Critical couplings of the well 1/(1 + r)³ in two dimensions, from Birman–Schwinger traces

In the continuum in two dimensions, H = −∇² − g v(r) (ħ = 1, mass ½), with v(r) = 1/(1 + r)³. Bound states with |m| = 1 appear at couplings g₁ < g₂ < …. Bound the first two from the sums Tₙ = Σⱼ gⱼ⁻ⁿ, then repeat for |m| = 2 and for |m| = 3.

Bounds are rounded outwards (lower ones down, upper ones up). Percentages come from the printed numbers.

At zero energy the radial function is r f, with f″ + 3f′/r = −g v f and f(0) = 1. It decays when the Jost function D(g) = f(∞) vanishes. Expanding f = Σ(−g)ⁿfₙ gives f₀ = 1 and fₙ₊₁(r) = ∫₀^r s v(s) [1 − (s/r)²] fₙ(s) ds/2, and these nested integrals were enclosed with piecewise Taylor polynomials in 1.4 s. With D = Σ(−g)ⁿdₙ:

d₁ = ∫ r v dr/2 = 1/4 = 0.25
d₂ ≈ 0.02536722, d₃ ≈ 0.001439485, d₄ ≈ 0.00005266622, d₅ ≈ 1.350329×10⁻⁶, d₆ ≈ 2.565000×10⁻⁸

Decimals are shown rounded, and later steps use unrounded values. D is the determinant Π(1 − g/gⱼ) of a positive kernel, so T₁ = d₁, T₂ = d₁T₁ − 2d₂, and so on by Newton's identities:

T₂ ≈ 0.06250000 − 0.05073443 ≈ 0.01176557
T₃ ≈ 0.0029413916 − 0.0063418042 + 0.0043184546 ≈ 0.0009180420
T₄ ≈ 0.000229510502 − 0.000298459674 + 0.000359871217 − 0.000210664874 ≈ 0.00008025717
T₅ ≈ 7.297566×10⁻⁶, T₆ ≈ 6.740324×10⁻⁷

Positivity means Tₙ^(−1/n) < g₁ < Tₙ₋₁/Tₙ. By Bonferroni's inequalities, the first zero of D cut off at order n is a lower bound for odd n and an upper one for even n. A validated node count gives 10.6970 < g₁ < 10.6971, and brackets give each printed bound's relative error, from the middle of that interval.

n | Tₙ^(−1/n) | Tₙ₋₁/Tₙ | zero at order n
1 | 4.0 (63%) | none | 4.0 (63%)
2 | 9.2 (14%) | 21.3 (99%) | none
3 | 10.28 (3.9%) | 12.9 (21%) | 6.9 (35%)
4 | 10.56 (1.3%) | 11.44 (6.9%) | none
5 | 10.650 (0.44%) | 11.00 (2.8%) | 9.6 (10%)
6 | 10.679 (0.17%) | 10.83 (1.2%) | 11.38 (6.4%)

Four traces also define a 2×2 Ritz problem, (T₁ − gT₂)(T₃ − gT₄) = (T₂ − gT₃)², or g² − 91.28819g + 897.6248 = 0. Its roots G₁ ≈ 11.20925 and G₂ ≈ 80.079 give g₁ ≤ 11.21, 1.4 times closer than T₃/T₄, and g₂ ≤ 80.1. Taking G₂⁻⁴ ≈ 2.43×10⁻⁸ out of T₄ raises that trace's bound from 10.56523 to g₁ ≥ 10.56603, which removes 0.61% of its error. Taking G₁⁻³ ≈ 0.00071002 out of T₃ gives g₂ ≥ 16.8, which is 28% below the node count's g₂ ≈ 23.233.

For |m| = 2, the kernel is [1 − (s/r)⁴]/4:
d₁ = ∫ r v dr/4 = 1/8 = 0.125
d₂ ≈ 0.007044417, d₃ ≈ 0.0002404833, d₄ ≈ 5.633547×10⁻⁶
T₂ ≈ 0.015625000 − 0.014088835 ≈ 0.001536165
T₃ ≈ 0.000192020663 − 0.000880552168 + 0.000721449874 ≈ 0.00003291837
T₄ ≈ 4.1147961×10⁻⁶ − 0.0000108213895 + 0.0000300604114 − 0.0000225341861 ≈ 8.196319×10⁻⁷
Then g² − 295.6951g + 10001.61 = 0, so 33.2 ≤ g₁ ≤ 39.0 and, from T₄, 40.1 ≤ g₂ ≤ 257.

For |m| = 3, the kernel is [1 − (s/r)⁶]/6:
d₁ = ∫ r v dr/6 = 1/12 ≈ 0.08333333
d₂ ≈ 0.003242529, d₃ ≈ 0.00007880007, d₄ ≈ 1.349648×10⁻⁶
T₂ ≈ 0.0069444444 − 0.0064850587 ≈ 0.0004593857
T₃ ≈ 0.000038282143 − 0.000270210781 + 0.000236400202 ≈ 4.471564×10⁻⁶
T₄ ≈ 3.7263035×10⁻⁷ − 1.48957166×10⁻⁶ + 6.56667228×10⁻⁶ − 5.39859269×10⁻⁶ ≈ 5.113828×10⁻⁸
Then g² − 631.1566g + 46205.53 = 0, so 66.5 ≤ g₁ ≤ 84.6 and, from T₄, 75 ≤ g₂ ≤ 547.

In these two cases node counts give g₁ ≈ 34.858 and 72.511, and g₂ ≈ 55.191 and 100.64, so g₂/g₁ goes from 2.17 to 1.58 and 1.39. Bargmann's 1/T₁ now falls short of g₁ by 77% and 83%, and T₂^(−1/2) by 27% and 36%. These intervals don't order the second |m| = 1 level and the first |m| = 3 level, which the node count puts at g ≈ 23.233 and 72.511.